Partition function of an Ising spin glass on the Chvátal graph

Spins σ = ±1 on sites a to l have H = −ΣJσσ′ over 24 bonds.
J = 1: ab, ae, ag, bc, bf, cd, cg, ci, dh, ef, gk, hi, jk, jl
J = −1: aj, bh, de, dj, ei, fk, fl, gl, hl, ik
Bound ln Z at kT = 2.

Bounds are rounded outwards (lower ones down, upper ones up), and the gaps between them come from the printed numbers.

As a trial state, keep only the tree ab, ag, cd, cg, dh, dj, ei, fk, fl, hi, jl. Correlations multiply along it, with t = tanh(1/2) = 0.4621, so the other bonds' J⟨σσ⟩ are: ae via gcdhi, −t⁶; aj via gcd, t⁴; bc via ag, t³; bf via agcdjl, t⁷; bh via agcd, −t⁵; ci via dh, t³; de via hi, t³; ef via ihdjl, −t⁶; gk via cdjlf, −t⁶; gl via cdj, t⁴; hl via dj, t³; ik via hdjlf, t⁶; jk via lf, t³. Gibbs–Bogoliubov adds (5t³ + 2t⁴ − t⁵ − 2t⁶ + t⁷)/T to 12 ln 2 + 11 ln cosh(1/2), so ln Z ≥ 9.913. Retuning the tree's correlations gives 10.231, with jl moving most, to 0.86.

If a random tree contains each bond with probability ρ, then H is the mean of tree models with couplings J/ρ, and convexity bounds ln Z from above. With the three trees
ae, aj, bc, cd, cg, ci, ef, gl, hi, jk, jl
ab, bc, bh, ci, de, dh, dj, fk, fl, gk, jk
ab, ag, bf, cd, cg, de, dh, ei, hl, ik, jl
equally likely, ln Z ≤ 12 ln 2 + 6 ln cosh(3/4) + 5 ln cosh(3/2) ≤ 14.145. Over all 423,360 spanning trees, ρ is the effective resistance: 19/42 on ci, dh, gk, jl; about 0.46 on ag, aj, bc, bh, de, ei, fk, fl; 16/35 on cd, gl, hi, jk; 155/336 on ab, ae, bf, ef; 261/560 on cg, dj, hl, ik. The unrounded values give 13.870.

Any n sites can hold Σρ ≤ n − 1, and within that limit the best ρ evens out |J|/ρ. The densest part is the whole graph, with Σ|J| = 24 for eleven tree bonds. So ln Z ≤ 12 ln 2 + 11 ln cosh(12/11) ≤ 13.870, whatever the signs.

Splitting Z by the relative signs of some spins merges them into one, which feels the sum of their fields. Each line bounds one branch's ln Z with its own best ρ, after any constant ΣJσσ′/T among the merged spins.
c = h: field 2d + g + 2i − l; 11 ln 2 + 9 ln cosh(10/9) + ln cosh(1) ≤ 12.7461
c = −h: field 2b + g + l; 11 ln 2 + 10 ln cosh(1) ≤ 11.9625
c = h = k: field 2d − f + 2g + i + j − l; 10 ln 2 + 7 ln cosh(8/7) + 2 ln cosh(1) ≤ 11.625
c = h = −k: field 2d + f + 3i − j − l; 10 ln 2 + ln cosh(3/2) + 5 ln cosh(11/10) + 3 ln cosh(1) ≤ 11.648
c = −h = k: field 2b − f + 2g − i + j + l; 10 ln 2 + 6 ln cosh(7/6) + 3 ln cosh(1) ≤ 11.630
c = −h = −k: field 2b + f + i − j + l; 10 ln 2 + 9 ln cosh(1) ≤ 10.836
c = h = k = l: field 2d − 2f + g + i + 2j; −1/2 + 9 ln 2 + 2 ln cosh(5/4) + 6 ln cosh(1) ≤ 9.613
c = h = k = −l: field 2d + 3g + i; 1/2 + 9 ln 2 + ln cosh(3/2) + ln cosh(1) + 4 ln cosh(7/8) + 2 ln cosh(3/4) ≤ 9.913
c = h = −k = l: field 2d − g + 3i; −1/2 + 9 ln 2 + ln cosh(3/2) + 2 ln cosh(1) + 3 ln cosh(5/6) + 2 ln cosh(3/4) ≤ 8.918
c = h = −k = −l: field 2d + 2f + g + 3i − 2j; 1/2 + 9 ln 2 + ln cosh(3/2) + 4 ln cosh(5/4) + 3 ln cosh(1) ≤ 11.439
c = −h = k = l: field 2b − 2f + g − i + 2j; 1/2 + 9 ln 2 + 2 ln cosh(5/4) + 6 ln cosh(1) ≤ 10.613
c = −h = k = −l: field 2b + 3g − i; −1/2 + 9 ln 2 + ln cosh(3/2) + 2 ln cosh(1) + 3 ln cosh(5/6) + 2 ln cosh(3/4) ≤ 8.918
c = −h = −k = l: field 2b − g + i; 1/2 + 9 ln 2 + ln cosh(1) + 5 ln cosh(4/5) + 2 ln cosh(3/4) ≤ 9.143
c = −h = −k = −l: field 2b + 2f + g + i − 2j; −1/2 + 9 ln 2 + 2 ln cosh(5/4) + 6 ln cosh(1) ≤ 9.613
The table sums Z over these branches and those of further splits, giving each its own retuned tree for the lower bound. The spins are picked greedily for the upper bound, in an untimed search. Gaps are relative to ln Z − 12 ln 2, which by enumeration is 2.810.
spins merged | ln Z ≥ | ln Z ≤ | gap | time
ch | 10.502 | 13.123 | 93% | 0.1 s
chk | 10.697 | 12.873 | 77% | 0.2 s
chkl | 10.822 | 12.245 | 51% | 0.3 s
chkle | 10.993 | 11.925 | 33% | 0.6 s
chklea | 11.061 | 11.461 | 14% | 0.8 s
chklead | 11.088 | 11.280 | 6.8% | 1 s
chkleadb | 11.127 | 11.128 | 0.036% | 0.2 s

Of 17 rings of 4 bonds, 9 are frustrated; of 44 rings of 5 bonds, 21 are frustrated. Enumeration gives the levels −16 (×4), −12 (×70), −8 (×354), −4 (×958), … and ln Z = 11.128. Bethe's choice ρ = 1 gives 11.201, which the bounds already show to be too high. At other temperatures, without branching, ln Z is bounded as follows.
T | tree ≥ | exact | reweighted ≤
8 | 8.40 | 8.50 | 8.73
4 | 8.68 | 9.06 | 9.88
1 | 17.46 | 17.69 | 24.84
1/2 | 33.38 | 33.39 | 48.70